Bounds on the lowest ²Σ⁺ and ⁴Σ⁺ levels of Li₂He₂⁷⁺ (line with spacings R, 2R/3 and R, R = 1 bohr)

Three electrons move in the continuum around fixed nuclei: Li(1), Li(2), He(1) and He(2) lie on a line in that order, with spacings R, 2R/3 and R, where R = 1. In atomic units Ĥ = h₁ + h₂ + h₃ + 1/r₁₂ + 1/r₁₃ + 1/r₂₃, with h = −∇²/2 − 3/r_Li(1) − 3/r_Li(2) − 2/r_He(1) − 2/r_He(2). Energies omit the nuclear repulsion, 6/0.6667 + 4/1 + 9/1 + 2·6/1.6667 + 6/2.6667 ≈ 31.45. The point group is C∞v, of whose rotations about the z axis only multiples of 45° are used to sort the states. In each of the sectors ²Σ⁺ (totally symmetric) and ⁴Σ⁺, the levels are E₀ ≤ E₁ ≤ …, with each multiplet counted once. Enclose E₀.

Bounds are rounded outwards (lower ones and ρ down, upper ones up). Percentage gaps come from the printed numbers.

The simplest bound unites the centres. With the hydrogen-like g_A = −∇²/2 − 10/r_A, h = (3/10)g_Li(1) + (3/10)g_Li(2) + (1/5)g_He(1) + (1/5)g_He(2), so dropping the repulsion and filling each g's shells gives at least −112.5 for doublets (1s² 2s) and −75 for quartets (1s 2s 2p). The states of h below −3.09 are counted by the eigenvalues above 1 of its Birman–Schwinger kernel. Expanding that in 1540 Sturmians, with a bound on the rest, shows that eigenvalue number 18 is at most 0.973, so there are only 17: 7×σ + 4×π + δ. Gaussian orbitals |i⟩ approximate those, and 5×σ + 3×π + δ more allow for correlation. Bounds on their residuals prove h ≥ Σ eᵢ|i⟩⟨i| − 3.09(1 − P), where P projects on all 30. These are the main ones used below, with their radius about the centre of charge, their mean inverse distance from each kind of centre (which shows where they sit) and their e:

orbital | √⟨r²⟩ | ⟨1/r_Li(1)⟩ | ⟨1/r_Li(2)⟩ | ⟨1/r_He(1)⟩ | ⟨1/r_He(2)⟩ | e
1σ | 0.586 | 1.07 | 2.94 | 1.69 | 0.64 | −11.839
2σ | 1.12 | 2.54 | 1.17 | 1.15 | 0.55 | −9.356
3σ | 1.15 | 1.05 | 1.41 | 1.56 | 1.31 | −7.697
1π | 1.07 | 0.81 | 1.21 | 1.03 | 0.59 | −6.190
4σ | 1.5 | 0.70 | 1.01 | 1.38 | 1.76 | −5.706
5σ | 1.4 | 0.77 | 1.00 | 0.82 | 0.56 | −4.968
1δ | 1.6 | 0.59 | 0.73 | 0.68 | 0.50 | −3.867

Without repulsion a configuration has its bare energy, the sum of its e. Bazley's projection restores part of the repulsion: by Cauchy–Schwarz, 1/r₁₂ is at least the operator that is (Q r₁₂ Q)⁻¹ on a set Q of orbital pairs and 0 elsewhere. One use of it is to split Ĥ into pairs, as half the sum of hᵢ + hⱼ + 2/rᵢⱼ. Each term is then above −19.452 (³Σ⁺) as a triplet and −20.631 (¹Σ⁺) as a singlet. That gives (3/4)(−19.452 − 20.631) ≥ −30.063 for doublets, which have on average 3/2 pairs of each kind, and (3/2)(−19.452) ≥ −29.178 for quartets, whose three pairs are all triplets. With the three projected repulsions kept together, a state with an electron outside P is only known to lie above the other two electrons' bound plus that electron's −3.09. That is a ceiling on the bounds, at −22.060 − 3.09 = −25.150 for doublets and −20.305 − 3.09 = −23.395 for quartets. With all pairs in Q, the sectors with the lowest bounds are:

sector | lowest configuration | bare | configurations | E₀ ≥
²Σ⁺ | (1σ)² 2σ | −11.839 − 11.839 − 9.356 = −33.034 | 1306 | −29.497
²Π | (1σ)² 1π | −11.839 − 11.839 − 6.190 = −29.868 | 1743 | −26.376
²Δ | (1σ)² 1δ | −11.839 − 11.839 − 3.867 = −27.545 | 1082 | ceiling
⁴Σ⁺ | 1σ 2σ 3σ | −11.839 − 9.356 − 7.697 = −28.892 | 526 | −26.511
⁴Π | 1σ 2σ 1π | −11.839 − 9.356 − 6.190 = −27.385 | 805 | −24.800
⁴Δ | 1σ 2σ 1δ | −11.839 − 9.356 − 3.867 = −25.062 | 484 | ceiling
⁴Σ⁻ | 1σ (1π)² | −11.839 − 6.190 − 6.190 = −24.219 | 414 | ceiling

The next bare energies in ²Σ⁺ are (1σ)² 3σ at −31.375, 1σ (2σ)² at −30.551 and (1σ)² 4σ at −29.384. The next bare energies in ⁴Σ⁺ are 1σ 2σ 4σ at −26.901, 1σ 2σ 5σ at −26.163 and 1σ 3σ 4σ at −25.242. With Q limited to pairs of the lowest orbitals (37 s in all), the ceiling and the first two levels' bounds are:

orbitals | ²Σ⁺ ceiling | E₀ ≥ | E₁ ≥ | ⁴Σ⁺ ceiling | E₀ ≥ | E₁ ≥
2 | −25.357 | −29.965 | −29.863 | −23.479 | −28.087 | −26.096
3 | −25.306 | −29.779 | −28.277 | −23.449 | −26.688 | −26.066
5 | −25.294 | −29.767 | −28.266 | −23.449 | −26.688 | −26.066
7 | −25.257 | −29.696 | −28.187 | −23.431 | −26.615 | −24.765
12 | −25.252 | −29.668 | −28.171 | −23.422 | −26.597 | −24.742
17 | −25.242 | −29.653 | −28.147 | −23.420 | −26.584 | −24.729
22 | −25.199 | −29.569 | −28.072 | −23.404 | −26.534 | −24.630
30 | −25.150 | −29.497 | −28.001 | −23.395 | −26.511 | −24.602

For a normalized ψ of K symmetrized correlated Gaussians, λ = ⟨Ĥ⟩ is an upper bound and r = (Ĥ − λ)ψ is the residual. If λ < ρ ≤ E₁, then (Ĥ − E₀)(Ĥ − ρ) ≥ 0, which gives Temple's E₀ ≥ λ − ‖r‖²/(ρ − λ). Even with half its kinetic energy, h is certified to stay above −17.9. So with T the electrons' kinetic energy and any s > 0, Ĥ + c ≥ (T + s)/2 for c = 53.7 + s/2. Dividing the product by Ĥ + c discounts the residual's short wavelengths, and gives the weighted bound E₀ ≥ λ − μ(ρ + c)/(ρ − λ) for a certified μ ≥ 2⟨r|(T + s)⁻¹|r⟩. Both norms are rounded up far enough to cover the rounding of λ.

²Σ⁺ has ρ = −28.001, s = 10 and c = 58.7:

K | λ | ‖r‖² | μ | Temple's bound | weighted bound | seconds
4 | −28.530 | 69.8 | 1.07 | −160.5 | −90.625 | 0.4
8 | −28.965 | 46.6 | 0.441 | −77.4 | −43.009 | 0.9
16 | −29.165 | 41.3 | 0.271 | −64.7 | −36.313 | 2.1
32 | −29.276 | 28.5 | 0.122 | −51.7 | −32.214 | 5.4
64 | −29.324 | 16.8 | 0.0402 | −42.1 | −30.257 | 18
128 | −29.338 | 10.1 | 0.0126 | −36.90 | −29.628 | 59
256 | −29.3431 | 5.30 | 0.00299 | −33.30 | −29.4115 | 230

In the last row ρ − λ = 1.3421, so the weighted bound subtracts 0.00299·30.699/1.3421 ≤ 0.0684.

⁴Σ⁺ has ρ = −24.602, s = 10 and c = 58.7:

K | λ | ‖r‖² | μ | Temple's bound | weighted bound | seconds
4 | −25.870 | 60.9 | 0.833 | −73.9 | −48.271 | 0.3
8 | −26.179 | 43.4 | 0.393 | −53.7 | −34.677 | 0.6
16 | −26.343 | 33.2 | 0.200 | −45.5 | −30.261 | 1.4
32 | −26.430 | 22.7 | 0.0800 | −38.9 | −27.923 | 3.5
64 | −26.460 | 12.7 | 0.0242 | −33.30 | −26.905 | 14
128 | −26.469 | 7.79 | 0.00669 | −30.65 | −26.592 | 55
256 | −26.4718 | 3.98 | 0.00134 | −28.61 | −26.4963 | 230

In the last row ρ − λ = 1.8698, so the weighted bound subtracts 0.00134·34.098/1.8698 ≤ 0.0245.

Here are the lower bounds together. In brackets is each one's gap to the best upper bound, relative to the ionization energy (the ion's ground energy, from a separate trial function, less this level's upper bound: −21.951 + 29.343 = 7.392 for ²Σ⁺) and the mean electron repulsion (2.310 for ⁴Σ⁺).

method | ²Σ⁺ | ⁴Σ⁺
united centres | −112.5 (1125%) | −75 (2101%)
bare | −33.034 (50%) | −28.892 (105%)
pairs | −30.063 (9.7%) | −29.178 (117%)
Bazley, 30 orbitals | −29.497 (2.1%) | −26.511 (1.7%)
Temple | −33.30 (54%) | −28.61 (93%)
weighted | −29.4115 (0.93%) | −26.4963 (1.1%)
E₀ ∈ | [−29.4115, −29.3431] | [−26.4963, −26.4718]

⁴Σ⁺ − ²Σ⁺ is in [2.8468, 2.9397], and the first row whose bound on ⁴Σ⁺ proves that order is "bare". Adding 31.45 for the centres puts ²Σ⁺ above 2.038, at least 13.760 above separated ground-state Li⁺ + Li²⁺ + He²⁺ + He²⁺ (at most −(3 − 5/16)² − 9/2 ≤ −11.722, by a screened 1s² trial function). Adding 31.45 for the centres puts ⁴Σ⁺ above 4.953, at least 15.953 above separated ground-state Li²⁺ + Li²⁺ + He⁺ + He²⁺ (−9/2 − 9/2 − 2 = −11). The lowest doublet is ²Σ⁺, as the same methods give ²Π ≥ −26.376 and at least −25.150 in every other sector. The lowest quartet is ⁴Σ⁺, as the same methods give ⁴Π ≥ −24.800 and at least −23.395 in every other sector. The last trial functions have these means, which are not bounds (Σ runs over the electrons or their pairs, and equivalent centres are averaged):

state | kinetic energy | r₁₂ | Σ1/rᵢⱼ | Σ1/r_Li(1) | Σ1/r_Li(2) | Σ1/r_He(1) | Σ1/r_He(2)
²Σ⁺ | 13.242 | 1.14 | 3.446 | 4.676 | 6.382 | 4.528 | 1.900
⁴Σ⁺ | 14.305 | 1.58 | 2.310 | 4.554 | 5.229 | 4.115 | 2.754